Moment hierarchy for the mixed-spin (1/2, 5/2) Heisenberg model on a planar tiling (4.6²; 6².8), J = (1, 1, 1, 1)

Spins 1/2 (A and B sites) and 5/2 (C sites) sit on an infinite planar tiling with the polygons (4.6²; 6².8) around its vertices. Its 2D cell has twelve sites (A1 to A4, B1 to B4, C1 to C4), and B1(0,−1) is B1 shifted by (0,−1) cells. Each cell's 18 bonds form four symmetry classes:
class 1, J₁ = 1: A1–B1, A1–B2, A2–B1(0,−1), A2–B4, A3–B3, A3–B4(−1,1), A4–B2(−1,0), A4–B3 (making octagons)
class 2, J₂ = 1: C1–C2, C1–C3, C2–C4, C3–C4 (making squares)
class 3, J₃ = 1: B1–B3, B2–B4 (making dimers)
class 4, J₄ = 1: A1–C1, A2–C2, A3–C4(0,1), A4–C3 (making dimers)
H = Σ J Sᵢ·Sⱼ counts each bond once, with ħ = 1. Bound the ground-state energy per site, e.

Bounds and proved ranges are rounded outwards (lower ends down, upper ends up). Gaps and percentages come from the printed numbers.

Let c₁, c₂, c₃, c₄ be the means of ⟨S·S⟩ over each class. Then e = (2/3)c₁ + (1/3)c₂ + (1/6)c₃ + (1/3)c₄. Squares give a first bound. Their four-spin terms cancel by S×S = iS, and an unbonded pair is given its extreme S·S.
Let S be A1's spin, and L₁ the sum over B1, B2 and L₄ the spin of C1. For U = −3.6 S − 0.5 L₁ − 0.4 L₄ + iS×(L₁ + 0.7 L₄) and V = 1.8 + S·(L₁ + 0.7 L₄),
  0 ≤ U†·U + V² = 12.96 + 12.4 S·L₁ + 9.39 S·L₄ + L₁² + 1.45 L₁·L₄ + 0.5275 L₄².
On average S·L₁ = 2c₁, S·L₄ = c₄, L₁² ≤ 2, L₁·L₄ ≤ 2.5 and L₄² = 8.75, so 24.8 c₁ + 9.39 c₄ ≥ −23.200625.
Let S be B1's spin, and L₁ the sum over A1, A2(0,1) and L₃ the spin of B3. For U = −2.1 S − 0.4 L₁ − 0.5 L₃ + iS×(0.7 L₁ + L₃) and V = 1 + S·(0.7 L₁ + L₃),
  0 ≤ U†·U + V² = 4.3075 + 4.97 S·L₁ + 6.3 S·L₃ + 0.5275 L₁² + 1.45 L₁·L₃ + L₃².
On average S·L₁ = 2c₁, S·L₃ = c₃, L₁² ≤ 2, L₁·L₃ ≤ 0.5 and L₃² = 0.75, so 9.94 c₁ + 6.3 c₃ ≥ −6.8375.
Let S be C1's spin, and L₂ the sum over C2, C3 and L₄ the spin of A1. For U = −6S − 2.3 L₂ − 2.5 L₄ + iS×(0.9 L₂ + L₄) and V = 15.1 + S·(0.9 L₂ + L₄),
  0 ≤ U†·U + V² = 543.01 + 60.63 S·L₂ + 66.2 S·L₄ + 12.3775 L₂² + 27.25 L₂·L₄ + 15L₄².
On average S·L₂ = 2c₂, S·L₄ = c₄, L₂² ≤ 30, L₂·L₄ ≤ 2.5 and L₄² = 0.75, so 121.26 c₂ + 66.2 c₄ ≥ −993.71.
Multiplying by 0.01612, 0.02646 and 0.002749 and adding gives e ≥ −3.28663 + R, with the remainder R = 0.00388 c₁ − 0.00002 c₂ − 0.00004 c₃ − 0.00002 c₄ (rounded away from zero). Since c₁ ≥ −3/4, c₂ ≤ 25/4, c₃ ≤ 1/4 and c₄ ≤ 5/4, R ≥ −0.00307. So e ≥ −3.2897.

Any state bounds e from above. These repeat a unit along the given cell vectors, perhaps with commuting or disjoint gates on top, so that interval arithmetic can evaluate them on the infinite lattice.
optimized unit | repeated by | e ≤
24 unentangled spins | (1,1) (1,−1) | −2.7083
24 spins with 36 commuting gates exp(−iθSᶻSᶻ), one a bond, in local axes | (1,1) (1,−1) | −3.0088
two 8-site and four 2-site clusters | (1,1) (1,−1) | −3.1152
two 8-site and four 2-site clusters joined by one 5-site, two 4-site and one 3-site gate | (1,1) (1,−1) | −3.1426

The matrix ⟨P†Q⟩ over any list of operators is positive semidefinite in every state. A ground state averaged over symmetries keeps its energy, so entries can be equated under translations and 8 point operations, and many vanish or coincide by spin symmetries and time reversal. Optimizing over the remaining entries, or moments, is a semidefinite program, whose dual certificate is verified in interval arithmetic. Lists are centred on A1, B1 and C1, with 1 included, and reach is the sum of an operator's sites' distances from the centre, in bonds. For example, with A1, B1, C1 as sites 0 to 2, the matrix's real part, summed over components, includes
P \ Q | S₀ | S₁ | S₂ | iS₀×S₁ | iS₀×S₂
S₀ | 3/4 | c₁ | c₄ | −c₁ | −c₄
S₁ | c₁ | 3/4 | ⟨S₁·S₂⟩ | c₁ | 0
S₂ | c₄ | ⟨S₁·S₂⟩ | 35/4 | 0 | c₄
iS₀×S₁ | −c₁ | c₁ | 0 | 3/8 − (1/2)c₁ | (1/2)⟨S₁·S₂⟩
iS₀×S₂ | −c₄ | 0 | c₄ | (1/2)⟨S₁·S₂⟩ | 35/8 − (1/2)c₄

rung | operators added (how many at each centre) | moments | e ≥ | relative gap to −3.1426 | uncertified c₁, c₂, c₃, c₄ | seconds
1 | Sᵢ to reach 1 (4+4+4) | 10 | −4.3956 | 40% | −0.75, −8.75, −0.75, −2.56 | <0.1
2 | Sᵢ to reach 4 (31+33+26) | 103 | −4.3956 | 40% | −0.75, −8.75, −0.75, −2.56 | <0.1
3 | Sᵢ·Sⱼ on bonds to reach 7 (36+39+30) | 264 | −3.8752 | 23% | −0.43, −8.75, −0.63, −1.70 | 0.1
4 | Sᵢ×Sⱼ on bonds to reach 5 (21+21+18) | 425 | −3.2129 | 2.2% | −0.32, −7.30, −0.48, −1.45 | 0.3
5 | rank-2 SᵢSⱼ on bonds to reach 5 (21+21+18) | 425 | −3.2129 | 2.2% | −0.32, −7.30, −0.48, −1.45 | 0.3
6 | products of spins two steps apart to reach 2 (27+27+24) | 853 | −3.2004 | 1.8% | −0.32, −7.29, −0.48, −1.44 | 0.7
7 | three-spin products to reach 4 (36+36+40) | 1287 | −3.1945 | 1.7% | −0.31, −7.28, −0.48, −1.44 | 2
8 | Sᵢ to reach 7 (87+90+81); Sᵢ×Sⱼ on bonds to reach 9 (57+60+48); rank-2 SᵢSⱼ on bonds to reach 7 (36+39+30); products of spins two steps apart to reach 4 (75+78+69); three-spin products to reach 5 (48+48+52) | 4303 | −3.1861 | 1.4% | −0.30, −7.28, −0.48, −1.44 | 32
Rank 2 is the symmetric traceless part of the tensor product, and pairs two steps apart get all three products. Three-spin products live on connected triples, as Sᵢ(Sⱼ·Sₖ) and Sᵢ·(Sⱼ×Sₖ). The levels of a two-arm star require c₁ + c₄ ≥ −2, but rungs 1, 2 and 3 have −3.31, −3.31 and −2.13. Rung 4 has −1.77.

Starting from rung 7's −3.1945, each group of operators is either dropped or extended by one shell, and the extensions' gains were used to choose rung 8:
operators | e ≥ if dropped | next reach (how many) | moments | e ≥ if extended
Sᵢ | −3.2100 | 5 (46+49+41) | 1593 | −3.1920
Sᵢ·Sⱼ on bonds | −3.1953 | 9 (57+60+48) | 1494 | −3.1945
Sᵢ×Sⱼ on bonds | −3.2072 | 7 (36+39+30) | 1606 | −3.1909
rank-2 SᵢSⱼ on bonds | −3.1945 | 7 (36+39+30) | 1606 | −3.1945
products of spins two steps apart | −3.1989 | 4 (75+78+69) | 1965 | −3.1921
three-spin products | −3.2004 | 5 (48+48+52) | 1702 | −3.1934
Dropping Sᵢ costs most, 0.0155 or 30% of that rung's gap. Of the extensions that were run, that of Sᵢ×Sⱼ on bonds gains most, 0.0036 or 6.9% of that rung's gap. Adding Sᵢ·Sⱼ on bonds gained 0.5204 at first, but only 0.0008 of that is lost by dropping them now.

Rung 8 raises the −3.2897 worked out above to −3.1861, with a separate certificate that isn't printed. So −3.1861 ≤ e ≤ −3.1426, which is 0.4343 to 0.4778 below the unentangled state's −2.7083. Quantum Monte Carlo on 768 sites at temperature 1/20 gives an uncertified −3.1654 ± 0.0007, 48% of the way from the lower bound to the upper. Minimizing and maximizing a mean under rung 7 and e ≤ −3.1426 bounds it too.
symmetry-averaged mean | rung 8, uncertified | best trial state | proved range
c₁ | −0.301 | −0.253 | −0.414 to −0.125
c₂ | −7.278 | −7.245 | −7.425 to −7.014
c₃ | −0.477 | −0.461 | not run
c₄ | −1.439 | −1.447 | −1.679 to −1.040
S·S on A1–C2 (2 steps) | 1.133 | not run | 0.855 to 1.246 (valid, but the solve stopped short)
S·S on A1–B3 (2 steps) | 0.201 | not run | 0.070 to 0.247
S·S on A1–C4 (3 steps) | −1.133 | not run | −1.455 to −0.705
S·S on A1–A2 (3 steps) | −0.230 | not run | not run
S·S on A1–A3(0,−1) (4 steps) | 0.213 | not run | not run

At other values of J₃, rung 7 and a state with commuting gates, its repeating unit and angles chosen afresh for each row, give these bounds, beside the rung's uncertified means:
J₃ | e ≥ | e ≤ | relative gap | c₁ | c₂ | c₃ | c₄ | S·S on A1–C2
0.25 | −3.1428 | −2.9659 | 6.0% | −0.35 | −7.29 | −0.33 | −1.40 | 1.11
0.5 | −3.1580 | −2.9782 | 6.0% | −0.34 | −7.29 | −0.39 | −1.41 | 1.12
0.75 | −3.1754 | −2.9925 | 6.1% | −0.32 | −7.29 | −0.44 | −1.43 | 1.13
1.25 | −3.2151 | −3.0270 | 6.2% | −0.30 | −7.28 | −0.51 | −1.45 | 1.14
1.5 | −3.2370 | −3.0468 | 6.2% | −0.28 | −7.28 | −0.54 | −1.47 | 1.15
2 | −3.2838 | −3.0909 | 6.2% | −0.25 | −7.27 | −0.58 | −1.49 | 1.16